Lehmann's bounds on two ¹Σg⁺ levels of F₂¹⁶⁺ at R = 0.8 bohr

Two electrons move in the continuum around fixed nuclei: F(1) and F(2) are a distance R apart, where R = 0.8. In atomic units Ĥ = h₁ + h₂ + 1/r₁₂, with h = −∇²/2 − 9/r_F(1) − 9/r_F(2). Energies omit the nuclear repulsion, 81/0.8 = 101.25. The point group is D∞h, of whose rotations about the z axis only multiples of 45° are used to sort the states. In the sector ¹Σg⁺ (totally symmetric), the levels are E₀ ≤ E₁ ≤ …, with each multiplet counted once. Enclose the lowest few together.

Energy bounds are rounded outwards (lower ones and ρ down, upper ones up), and certified gaps are rounded up. The height above E₀ and its percentage come from the printed bounds.

The states of h below −7.23 are counted by the eigenvalues above 1 of its Birman–Schwinger kernel. Expanding that in 1300 Sturmians, with a bound on the rest, shows that eigenvalue number 32 is at most 0.983, so there are only 31: 6×σg + 5×σu + 4×πu + 2×πg + 2×δg + δu + φu. Gaussian orbitals |i⟩ approximate those, and πu + 2×σg + πg + 2×σu more allow for correlation. Bounds on their residuals prove h ≥ Σ eᵢ|i⟩⟨i| − 7.23(1 − P), where P projects on all 39. These are the main ones used below, with their radius about the centre of charge and their e:

orbital | √⟨r²⟩ | e
1σg | 0.431 | −52.209
1σu | 0.439 | −51.575
2σg | 0.433 | −24.860
3σg | 0.81 | −18.699
2σu | 0.86 | −17.672
3σu | 0.76 | −12.864
4σg | 1.0 | −12.460

Without repulsion a configuration has its bare energy, the sum of its e. A state with an electron outside P is only known to lie above −52.209 − 7.23 = −59.439, a ceiling on every bound from these orbitals. Bazley's projection restores part of the repulsion: by Cauchy–Schwarz, 1/r₁₂ is at least the operator that is (Q r₁₂ Q)⁻¹ on a set Q of configurations and 0 elsewhere, so that replacement lowers every level.

Alone in Q, a configuration is lifted by 1/⟨r₁₂⟩, which is less than its true ⟨1/r₁₂⟩, while the others stay at their bare energies. The lowest few are:

sector | configuration | bare | ⟨r₁₂⟩ | bare + 1/⟨r₁₂⟩ | ⟨1/r₁₂⟩
¹Σg⁺ | (1σg)² | −52.209 − 52.209 = −104.418 | 0.5248 | −102.51 | 3.40
¹Σg⁺ | (1σu)² | −51.575 − 51.575 = −103.150 | 0.5305 | −101.26 | 3.50
¹Σg⁺ | 1σg 2σg | −52.209 − 24.860 = −77.069 | 0.5531 | −75.26 | 2.50
¹Σg⁺ | 1σg 3σg | −52.209 − 18.699 = −70.908 | 0.8409 | −69.72 | 1.67
¹Σg⁺ | 1σu 2σu | −51.575 − 17.672 = −69.247 | 0.8763 | −68.11 | 1.69
¹Σg⁺ | 1σg 4σg | −52.209 − 12.460 = −64.669 | 1.031 | −63.70 | 1.28
¹Σg⁺ | 1σu 3σu | −51.575 − 12.864 = −64.439 | 0.7943 | −63.18 | 1.80

That projection supplies a ρ ≤ Eₙ. Take the lowest n Ritz functions ψ of K correlated Gaussians, with upper bounds λ and residuals r = (Ĥ − λ)ψ. If their matrix of (Ĥ − x)(Ĥ − ρ) has k negative eigenvalues, then at least k levels lie between x and ρ, so Eₙ₋ₖ > x. That is Lehmann's bound. Even with half its kinetic energy, h is certified to stay above −107. So with T the electrons' kinetic energy and any s > 0, Ĥ + c ≥ (T + s)/2 for c = 214 + s/2. Dividing the product by Ĥ + c gives a weighted bound, in which (ρ + c)μ takes the place of ‖r‖² when x is near λ, for a certified μ ≥ 2⟨r|(T + s)⁻¹|r⟩. For comparison, "one by one" estimates the gap from applying that to single functions from the top down, each taking as its ρ the better of the result for the level above and Bazley's bound on it.

¹Σg⁺ has 8·9/2 (σg⊗σg) + 7·8/2 (σu⊗σu) + 5·6/2 (πu⊗πu) + 3·4/2 (πg⊗πg) + 2·3/2 (δg⊗δg) + 1·2/2 (δu⊗δu) + 1·2/2 (φu⊗φu) = 90 configurations. With Q made from the lowest orbitals:

orbitals | size of Q | E₀ ≥ | E₁ ≥ | E₂ ≥
1 | 1 | −103.150 | −102.513 | −77.069
2 | 2 | −102.680 | −99.553 | −77.069
3 | 4 | −102.674 | −99.450 | −75.172
5 | 5 | −102.672 | −99.446 | −75.158
8 | 9 | −102.657 | −99.418 | −75.148
12 | 15 | −102.655 | −99.347 | −75.065
18 | 29 | −102.650 | −99.315 | −75.022
31 | 54 | −102.649 | −99.279 | −74.984
36 | 69 | −102.630 | −99.150 | −74.973
39 | 90 | −102.621 | −98.786 | −74.804

Take n = 2, ρ = −74.81, s = 50 and c = 239. In brackets is each Ritz value's gap to its weighted lower bound, with both rounded outwards:

K | λ₀ | λ₁ | seconds
8 | −102.309 (4.356) | −97.424 (6.705) | 0.1
16 | −102.436 (0.370) | −98.035 (0.817) | 0.2
32 | −102.459 (0.039) | −98.078 (0.060) | 0.5
64 | −102.4617 (0.0022) | −98.0818 (0.0045) | 1.8
128 | −102.46183 (0.00018) | −98.08211 (0.00028) | 5.9
256 | −102.461841 (0.000050) | −98.082124 (0.000055) | 23

At K = 256, the certified gaps compare with the estimates from the matrix's diagonal alone:

level | ‖r‖²/(ρ − λ) | unweighted gap | μ(ρ + c)/(ρ − λ) | weighted gap | one by one
E₀ | 31.7/27.651841 ≈ 1.1 | 1.2 | 8.24×10⁻⁶·164.19/27.651841 ≈ 4.9×10⁻⁵ | 0.000050 | 0.00027
E₁ | 32.1/23.272124 ≈ 1.4 | 1.4 | 7.73×10⁻⁶·164.19/23.272124 ≈ 5.5×10⁻⁵ | 0.000055 | 5.5×10⁻⁵

level | leading configurations (uncertified) | best enclosure | height above E₀
E₀ | (1σg)² 65%, (1σu)² 34% | [−102.461891, −102.461841] | —
E₁ | (1σu)² 65%, (1σg)² 34% | [−98.082179, −98.082124] | [4.379662, 4.379767] (±0.0012%)